Li₄He¹³⁺ as a bow tie: a lower bound from the local energy, built term by term

An electron moves around these fixed nuclei, with positions (x, y, z) in bohr:
  1: charge 2 at (0, 0, 0)
  2: charge 3 at (0.87, 0.4, 0)
  3: charge 3 at (0.87, −0.4, 0)
  4: charge 3 at (−0.87, 0.4, 0)
  5: charge 3 at (−0.87, −0.4, 0)
E is the ground-state energy. In atomic units, without the constant repulsion between the nuclei, H = −∇²/2 + V, where V is the sum over the nuclei of −(charge)/(distance from the nucleus). Write Δ for ∇².
A variational calculation with many Gaussians gives E ≈ −15.43 (computed). The task is to prove a lower bound without a basis set.

Terms that are alike share a coefficient, and are written as sums:
  Σ is over all the nuclei
  Σ_A is over nucleus 1
  Σ_B is over nuclei 2, 3, 4 and 5
  Σ_K is over the pairs (2, 3) and (4, 5), 0.80 apart
  Σ_L is over the pairs (1, 2), (1, 3), (1, 4) and (1, 5), 0.96 apart
  Σ_T is over the triples (1, 2, 3) and (1, 4, 5)
Inside a sum, a, b and d are the electron's distances from the first, second and third nucleus. So |∇a| = 1 and Δa = 2/a, and c = ∇a·∇b is the cosine of the angle between the directions to the two nuclei. Also r² = x² + y² + z².

The local energy of φ = exp(−S) is
  W = Hφ/φ = V + ΔS/2 − |∇S|²/2.
For any state ψ, integration by parts gives ⟨ψ|H − W|ψ⟩ = ∫|∇ψ − ψ∇φ/φ|²/2 ≥ 0, so E ≥ inf W (Barta's inequality). Here S must be finite inside the region. It may have cusps, but no kink across a surface, which would add a delta function to W. W is concave in the coefficients of S, so optimizing them is a convex problem with one constraint for each configuration, and only a few constraints are active. Adding a multiple of f to S changes W at the rate Δf/2 − ∇S·∇f. It can raise the best bound by at most its coefficient times the sum of these rates, weighted by the active constraints' Lagrange multipliers. Limits are for ε → 0⁺. Where W diverges, the constraint is that its leading coefficient is not negative, and the rates are those of that coefficient. The rates use the printed coefficients. Multipliers and optimized values are only computed. The multipliers add up to 1, apart from those where W diverges, and negligible ones are left out. “Proved” means that W ≥ the bound was verified for all configurations by interval arithmetic on boxes, with 1/r as a coordinate far away, and with each pole bounded through its coefficient. Proved bounds are rounded down, and the gaps and their percentages come from the bounds and E as printed.

Start with S = α Σ_A(a) + β Σ_B(a), a product of orbitals on all the nuclei. W's poles at the nuclei must not be negative, so α ≥ 2 and β ≥ 3. But far away all the ∇a are parallel, so |∇S|² tends to at least 196, and the best bound is only −98. S needs each cusp only near its own nucleus.

Each new term comes from a scan of simple ones, with additive constants sized from the variational calculation. Every candidate in turn is added, with all the coefficients roughly optimized, and one is picked by how close its bound comes to the computed E, with a penalty for a long formula. The other candidates shown are sampled afterwards, favouring those that gain, but leaving out any that beat it or nearly tie. Pairs of the candidates shown are tried too, though some may be skipped. A pair is kept only if it looks clearly better than those tried that include the term picked and have no tiny coefficient. The search also tries dropping a term that it added earlier. These tries are reported only when they are adopted.

Round 1. About 170 candidates are tried for a term γf, including these:
  f = Σ_K(ln(0.2 + ab)), Δf = Σ_K(2a/(b(0.2 + ab)) + 2b/(a(0.2 + ab)) + 2c/(0.2 + ab) − a²/(0.2 + ab)² − b²/(0.2 + ab)² − 2abc/(0.2 + ab)²).
  f = ln(Σ(exp(−2.5a))), for which, with m for the sum, ∇m = Σ((−2.5 exp(−2.5a))∇a), Δm = Σ((6.25 − 5/a) exp(−2.5a)) and Δf = Δm/m − |∇m|²/m².
  f = Σ_L((a − b)²/(a + b)²), Δf = Σ_L(4(a − b)/(a(a + b)²) − 4(a − b)/(b(a + b)²) + 4(1 − c)/(a + b)² − 4(a − b)²/(a(a + b)³) − 4(a − b)²/(b(a + b)³) + 12(1 + c)(a − b)²/(a + b)⁴).
  f = Σ_T(ln(a² + b² + d²)).
  f = z²/(0.05 + r²)², Δf = 2/(0.05 + r²)² − 28z²/(0.05 + r²)³ + 24r²z²/(0.05 + r²)⁴.
With all the coefficients optimized again:
  f | best γ | bound
  Σ_K(ln(0.2 + ab)) | 2.0 | −23.7
  ln(Σ(exp(−2.5a))) | −1.4 | −16.0
  Σ_L((a − b)²/(a + b)²) | −0.63 | −20.4
  Σ_T(ln(a² + b² + d²)) | no gain (meaning under about 1% of what is left to gain)
  z²/(0.05 + r²)² | no gain
Keep ln(Σ(exp(−2.5a))), so that S = α Σ_A(a) + β Σ_B(a) + γ ln(Σ(exp(−2.5a))).
With γ = −1.4, β = 0.4 and α = −0.41, E ≥ −16.06 is proved, which leaves a gap of 0.63 to the computed E.
At the optimum, the active constraints are:
  (1) (0.55, 0, 0.08), 0.52 from nuclei 2 and 3: multiplier 0.63
  (2) (1.12, 0.45, 0), 0.25 from nucleus 2: multiplier 0.37

Round 2. About 160 candidates are tried for a term δf, including these:
  f = x²/√(0.2 + r²), Δf = −7x²/((0.2 + r²)√(0.2 + r²)) + 3r²x²/((0.2 + r²)²√(0.2 + r²)) + 2/√(0.2 + r²).
  f = ln(1.5 Σ_A(exp(−4a)) + Σ_B(exp(−4a))).
  f = Σ_L(ln(a + b)), Δf = Σ_L(2/(a(a + b)) + 2/(b(a + b)) − 2(1 + c)/(a + b)²).
  f = ln(Σ(exp(−4a))), for which, with m for the sum, ∇m = Σ((−4 exp(−4a))∇a), Δm = Σ((16 − 8/a) exp(−4a)) and Δf = Δm/m − |∇m|²/m².
  f = ln(0.7 Σ_A(exp(−4a)) + Σ_B(exp(−4a))).
With all the coefficients optimized again:
  f | rates at (1), (2) | weighted sum | best δ | bound
  x²/√(0.2 + r²) | −0.38, −4.3 | −1.8 | −0.21 | −15.84
  ln(1.5 Σ_A(exp(−4a)) + Σ_B(exp(−4a))) | 0.70, 2.3 | 1.3 | 0.17 | −15.84
  Σ_L(ln(a + b)) | 8.1, −11 | 1.0 | 0.091 | −15.99
  ln(Σ(exp(−4a))) | 0.74, 2.2 | 1.3 | 0.22 | −15.78
  ln(0.7 Σ_A(exp(−4a)) + Σ_B(exp(−4a))) | 0.55, 2.1 | 1.1 | 0.21 | −15.84
Keep ln(Σ(exp(−4a))), so that S = α Σ_A(a) + β Σ_B(a) + γ ln(Σ(exp(−2.5a))) + δ ln(Σ(exp(−4a))).
With δ = 0.22, γ = −1.84, β = 0.3 and α = −0.38, E ≥ −15.8 is proved, which leaves a gap of 0.37.
At the optimum, the active constraints are:
  (1) (0, 0, 0.294), 0.29 from nucleus 1: multiplier 0.27
  (2) (0.69, 0.23, 0.26), 0.36 from nucleus 2: multiplier 0.26
  (3) (1.08, 0.45, 0), 0.22 from nucleus 2: multiplier 0.25
  (4) (0.57, 0, 0.15), 0.52 from nuclei 2 and 3: multiplier 0.22

Round 3. About 150 candidates are tried for a term ηf, including these:
  f = Σ_T(abd/(a + b + d)³).
  f = Σ_B(a²/(0.5 + a)), Δf = Σ_B(6/(0.5 + a) − 6a/(0.5 + a)² + 2a²/(0.5 + a)³).
  f = Σ_L(ab/(0.2 + a + b)), Δf = Σ_L(2a/(b(0.2 + a + b)) + 2b/(a(0.2 + a + b)) + 2c/(0.2 + a + b) − 2a(2 + c)/(0.2 + a + b)² − 2b(2 + c)/(0.2 + a + b)² + 4ab(1 + c)/(0.2 + a + b)³).
  f = ln(Σ(1/(1 + a)²)), for which, with m for the sum, ∇m = Σ((−2/(1 + a)³)∇a), Δm = Σ(6/(1 + a)⁴ − 4/(a(1 + a)³)) and Δf = Δm/m − |∇m|²/m².
With all the coefficients optimized again:
  f | rates at (1), (2), (3), (4) | weighted sum | best η | bound
  Σ_T(abd/(a + b + d)³) | −0.073, −0.089, −0.056, −0.16 | −0.092 | −1.4 | −15.70
  Σ_B(a²/(0.5 + a)) | 1.2, 2.5, −6.7, 4.2 | 0.22 | 0.29 | −15.72
  Σ_L(ab/(0.2 + a + b)) | 0.72, 0.67, −4.7, 2.0 | −0.37 | −0.12 | −15.75
  ln(Σ(1/(1 + a)²)) | 0.16, 0.018, 1.3, −0.64 | 0.23 | 0.56 | −15.66
Keep ln(Σ(1/(1 + a)²)), so that S = α Σ_A(a) + β Σ_B(a) + γ ln(Σ(exp(−2.5a))) + δ ln(Σ(exp(−4a))) + η ln(Σ(1/(1 + a)²)).
With η = 0.57, δ = 0.25, γ = −2.103, β = 0.354 and α = −0.373, E ≥ −15.66 is proved, which leaves a gap of 0.23.
At the optimum, the active constraints are:
  (1) (0.71, 0.22, 0.35), 0.42 from nucleus 2: multiplier 0.7
  (2) (0.26, 0, 0), 0.26 from nucleus 1: multiplier 0.15
  (3) (1.14, 0.43, 0), 0.27 from nucleus 2: multiplier 0.13
  (4) (0.56, 0, 0.13), 0.52 from nuclei 2 and 3: multiplier 0.02
  (5) (0.87 + ε, 0.4, 0), on nucleus 2: εW → β − 2γ − 3.76δ − 1.1η − 3 (to three digits), multiplier 0.49

Round 4. About 140 candidates are tried for a term ζf, including these:
  f = y²/(0.5 + r²)², Δf = 2/(0.5 + r²)² − 28y²/(0.5 + r²)³ + 24r²y²/(0.5 + r²)⁴.
  f = y²/√(0.5 + r²), Δf = −7y²/((0.5 + r²)√(0.5 + r²)) + 3r²y²/((0.5 + r²)²√(0.5 + r²)) + 2/√(0.5 + r²).
  f = ln(Σ(1/(0.1 + a²))), for which, with m for the sum, ∇m = Σ((−2a/(0.1 + a²)²)∇a), Δm = Σ(8a²/(0.1 + a²)³ − 6/(0.1 + a²)²) and Δf = Δm/m − |∇m|²/m².
  f = Σ_L((a − b)³), Δf = Σ_L(−6a²/b + 30a + 6b²/a − 30b − 12ac + 12bc).
  f = y²/(0.2 + r²)², Δf = 2/(0.2 + r²)² − 28y²/(0.2 + r²)³ + 24r²y²/(0.2 + r²)⁴.
  f = Σ_L(ab/(a + b)), Δf = Σ_L(2a/(b(a + b)) + 2b/(a(a + b)) + 2c/(a + b) − 2a(2 + c)/(a + b)² − 2b(2 + c)/(a + b)² + 4ab(1 + c)/(a + b)³).
  f = Σ_L(b/(2 + a)), Δf = Σ_L(2/(b(2 + a)) − 2b/(a(2 + a)²) − 2c/(2 + a)² + 2b/(2 + a)³).
With all the coefficients optimized again:
  f | rates at (1), (2), (3), (4), (5) | weighted sum | best ζ | bound
  y²/(0.5 + r²)² | 0.52, 3.1, 0.30, 1.4, 0 | 0.90 | 0.024 | −15.645
  y²/√(0.5 + r²) | 0.71, 1.3, 0.030, 1.1, 0 | 0.72 | 0.085 | −15.611
  ln(Σ(1/(0.1 + a²))) | 2.6, −4.3, 1.9, 0.41, 0 | 1.4 | 0.030 | −15.634
  Σ_L((a − b)³) | 2.2, 6.0, −6.8, 5.2, −2.8 | 0.29 | no gain
  y²/(0.2 + r²)² | 1.1, 14, 0.57, 3.6, 0 | 3.0 | 0.0026 | −15.654
  Σ_L(ab/(a + b)) | −0.878, 5.20, −5.38, 2.04, 1.00 | −0.0032 | no gain
  Σ_L(b/(2 + a)) | −0.0322, −0.125, −1.20, 0.847, 0.338 | −0.015 | no gain
Keep y²/√(0.5 + r²), so that S = α Σ_A(a) + β Σ_B(a) + γ ln(Σ(exp(−2.5a))) + δ ln(Σ(exp(−4a))) + η ln(Σ(1/(1 + a)²)) + ζy²/√(0.5 + r²).
With ζ = 0.08, η = 0.6, δ = 0.25, γ = −2.122, β = 0.349 and α = −0.378, E ≥ −15.615 is proved, which leaves a gap of 0.19.

So far, S = −0.378 Σ_A(a) + 0.349 Σ_B(a) − 2.122 ln(Σ(exp(−2.5a))) + 0.25 ln(Σ(exp(−4a))) + 0.6 ln(Σ(1/(1 + a)²)) + 0.08y²/√(0.5 + r²)
gives E ≥ −15.615. The gap is 1.2% of the binding energy, −E.

The search went further. Those steps are left out, as each gained little or was not proved, but they did lead to a better bound. The best one proved is E ≥ −15.604, which leaves a gap of 0.17, and comes from
  S = −0.342 Σ_A(a) + 0.333 Σ_B(a) − 2.08 ln(Σ(exp(−2.5a))) + 0.22 ln(Σ(exp(−4a))) + 0.6 ln(Σ(1/(1 + a)²)) + 0.08y²/√(0.5 + r²) + 0.01 Σ_L(ln(0.5 + (a − b)²)).